Counting the bound states of the well 1/(1 + r)⁷

In the continuum in three dimensions, H = −∇² + V(r) (ħ = 1, mass ½), with V(r) = −4000/(1 + r)⁷. For E = 0, −300 and −800, limit the number N(ℓ) of levels below E with angular momentum ℓ, and the total Σ(2ℓ + 1)N(ℓ).

Limits and their constants are rounded outwards to the digits shown (lower ones down, upper ones up), before being turned into whole counts. The tables' limits and the percentages come from the printed numbers.

In t = ln r, N(ℓ) counts the levels of −d²/dt² − q below −λ², where λ = ℓ + ½ and q = r²(E − V). At E = 0, q = 4000r²/(1 + r)⁷, which peaks at r ≈ 0.40. As q ≤ 60.72 ≤ 8.5², only ℓ ≤ 7 can count (Hardy). Each nodal interval needs its own share of ∫q₊^p dt, where q₊ = max(q, 0) (Bargmann for p = 1, otherwise Glaser–Martin–Grosse–Thirring):
∫q₊ dt = 400/3 ≈ 133.33, times 1/2, gives N ≤ 66.67/λ
∫q₊² dt = 800000/143 ≈ 5594.4, times 3/16, gives N ≤ 1049/λ³
∫q₊⁴ dt ≈ 1.4414×10⁷, times 945/8192, gives N ≤ 1663000/λ⁷
∫√q₊ dt = 8√10 ≈ 25.298, times 2/π, gives N ≤ 16.11, as V is monotonic (Calogero–Cohn)
Solvable wells in t, with y ∝ r^b, give both limits. Pöschl and Teller's c + Ay/(1 + y)² has ⌈(√(A + b²/4) − 2√(λ² − c))/b − ½⌉ levels. A negative count means none. Interval arithmetic proves:
(a) Aimed at ℓ = 5, y = (r/0.38)^(3/2) allows q ≥ −15.65 + 300y/(1 + y)², so N ≥ ⌈11.057 − 4√(λ² + 15.65)/3⌉.
(b) Aimed at ℓ = 0, y = (r/0.33)² allows q ≥ −0.72 + 228y/(1 + y)², so N ≥ ⌈7.066 − √(λ² + 0.72)⌉.
(c) Aimed at ℓ = 5, y = (r/0.38)² allows q ≤ 7.72 + 228y/(1 + y)², so N ≤ ⌈7.067 − √(λ² − 7.72)⌉ for λ² > 7.72.
(d) Aimed at ℓ = 0, y = (r/0.33)² allows q ≤ 0.1 + 356y/(1 + y)², so N ≤ ⌈8.948 − √(λ² − 0.1)⌉.
The table has the three integral limits that depend on λ, which are to be rounded down, and the lettered ones, which are to be rounded up. Then come the range that all the limits prove, Calogero and Cohn's included, and the true N from a validated node count.
ℓ | p=1 | p=2 | p=4 | (a) | (b) | (c) | (d) | proved | N
0 | 133.4 | 8400 | 213000000 | 5.74 | 6.08 | none | 8.57 | 7–9 | 8
1 | 44.5 | 311 | 97400 | 5.41 | 5.34 | none | 7.49 | 6–8 | 7
2 | 26.7 | 67.2 | 2730 | 4.81 | 4.42 | none | 6.47 | 5–7 | 6
3 | 19.1 | 24.5 | 259 | 4.01 | 3.46 | 4.94 | 5.47 | 5 | 5
4 | 14.9 | 11.6 | 44.6 | 3.06 | 2.48 | 3.53 | 4.46 | 4 | 4
5 | 12.2 | 6.31 | 10.93 | 2.02 | 1.50 | 2.33 | 3.46 | 3 | 3
6 | 10.3 | 3.82 | 3.40 | 0.91 | 0.51 | 1.20 | 2.46 | 1–2 | 2
7 | 8.89 | 2.49 | 1.25 | −0.25 | −0.49 | 0.11 | 1.46 | 0–1 | 0
The total, 189, is bracketed by 7 + 18 + 25 + 35 + 36 + 33 + 13 = 167 and 9 + 24 + 35 + 35 + 36 + 33 + 26 + 15 = 213. For ℓ ≤ 7, Bargmann alone allows 1036, and all the integrals 475. Numerically, as λ rises from ½, N drops at λ ≈ 0.736, 1.831, 2.846, 3.810, 4.739, 5.639, 6.517 and 7.377. These have Σλ ≈ 33.495 and Σλ³ ≈ 1048.9, which are 50% and 99.99% of their Lieb–Thirring limits, 66.67 and 1049.

At E = −300, q = 100r²(40/(1 + r)⁷ − 3), which peaks at r ≈ 0.24 and vanishes at 0.448. As q ≤ 33.85 ≤ 6.5², only ℓ ≤ 5 can count. The integrals are about 49.880, 1182.1, 956250 and 12.539, so N ≤ 24.94/λ, 221.7/λ³, 110400/λ⁷ and 7.99.
Morse's c + A(2y − y²) has ⌈(√A − √(λ² − c))/|b| − ½⌉ levels.
(a) Aimed at ℓ = 4, y = r/0.24 allows q ≥ −15.62 + 49(2y − y²), so N ≥ ⌈6.500 − √(λ² + 15.62)⌉.
(b) Aimed at ℓ = 0, y = (r/0.25)^(5/4) allows q ≥ −2.17 + 34(2y − y²), so N ≥ ⌈4.164 − 4√(λ² + 2.17)/5⌉.
(c) Aimed at ℓ = 4, y = (r/0.22)³ allows q ≤ 9.43 + 104y/(1 + y)², so N ≤ ⌈2.936 − 2√(λ² − 9.43)/3⌉ for λ² > 9.43.
(d) Aimed at ℓ = 0, y = (r/0.21)² allows q ≤ 0.04 + 140y/(1 + y)², so N ≤ ⌈5.438 − √(λ² − 0.04)⌉.
ℓ | p=1 | p=2 | p=4 | (a) | (b) | (c) | (d) | proved | N
0 | 49.9 | 1780 | 14200000 | 2.51 | 2.91 | none | 4.98 | 3–5 | 4
1 | 16.7 | 65.7 | 6470 | 2.27 | 2.48 | none | 3.96 | 3–4 | 3
2 | 9.98 | 14.2 | 181 | 1.82 | 1.84 | none | 2.95 | 2–3 | 3
3 | 7.13 | 5.18 | 17.2 | 1.22 | 1.12 | 1.82 | 1.95 | 2 | 2
4 | 5.55 | 2.44 | 2.96 | 0.51 | 0.37 | 0.75 | 0.95 | 1 | 1
5 | 4.54 | 1.34 | 0.73 | −0.28 | −0.40 | −0.10 | −0.05 | 0 | 0
The total, 51, is bracketed by 3 + 9 + 10 + 14 + 9 = 45 and 5 + 12 + 15 + 14 + 9 = 55.

At E = −800, q = 800r²(5/(1 + r)⁷ − 1), which peaks at r ≈ 0.15 and vanishes at 0.258. As q ≤ 15.84 ≤ 4.5², only ℓ ≤ 3 can count. The integrals are about 20.993, 229.57, 40318 and 7.8679, so N ≤ 10.497/λ, 43.05/λ³, 4651/λ⁷ and 5.01.
(a) Aimed at ℓ = 2, y = (r/0.15)^(5/4) allows q ≥ −3.56 + 19(2y − y²), so N ≥ ⌈2.987 − 4√(λ² + 3.56)/5⌉.
(b) Aimed at ℓ = 0, y = (r/0.16)^(3/2) allows q ≥ −0.23 + 15(2y − y²), so N ≥ ⌈2.081 − 2√(λ² + 0.23)/3⌉.
(c) Aimed at ℓ = 2, y = (r/0.14)³ allows q ≤ 2.91 + 56y/(1 + y)², so N ≤ ⌈2.045 − 2√(λ² − 2.91)/3⌉ for λ² > 2.91.
(d) Aimed at ℓ = 0, y = (r/0.12)^(5/2) allows q ≤ 0.21 + 80y/(1 + y)², so N ≤ ⌈3.113 − 4√(λ² − 0.21)/5⌉.
ℓ | p=1 | p=2 | p=4 | (a) | (b) | (c) | (d) | proved | N
0 | 20.994 | 345 | 596000 | 1.42 | 1.61 | none | 2.96 | 2–3 | 2
1 | 6.998 | 12.8 | 273 | 1.05 | 1.03 | none | 1.98 | 2 | 2
2 | 4.20 | 2.76 | 7.63 | 0.48 | 0.38 | 0.83 | 1.15 | 1 | 1
3 | 2.9992 | 1.01 | 0.73 | −0.20 | −0.28 | 0.01 | 0.34 | 0 | 0
The total, 13, is bracketed by 2 + 6 + 5 = 13 and 3 + 6 + 5 = 14.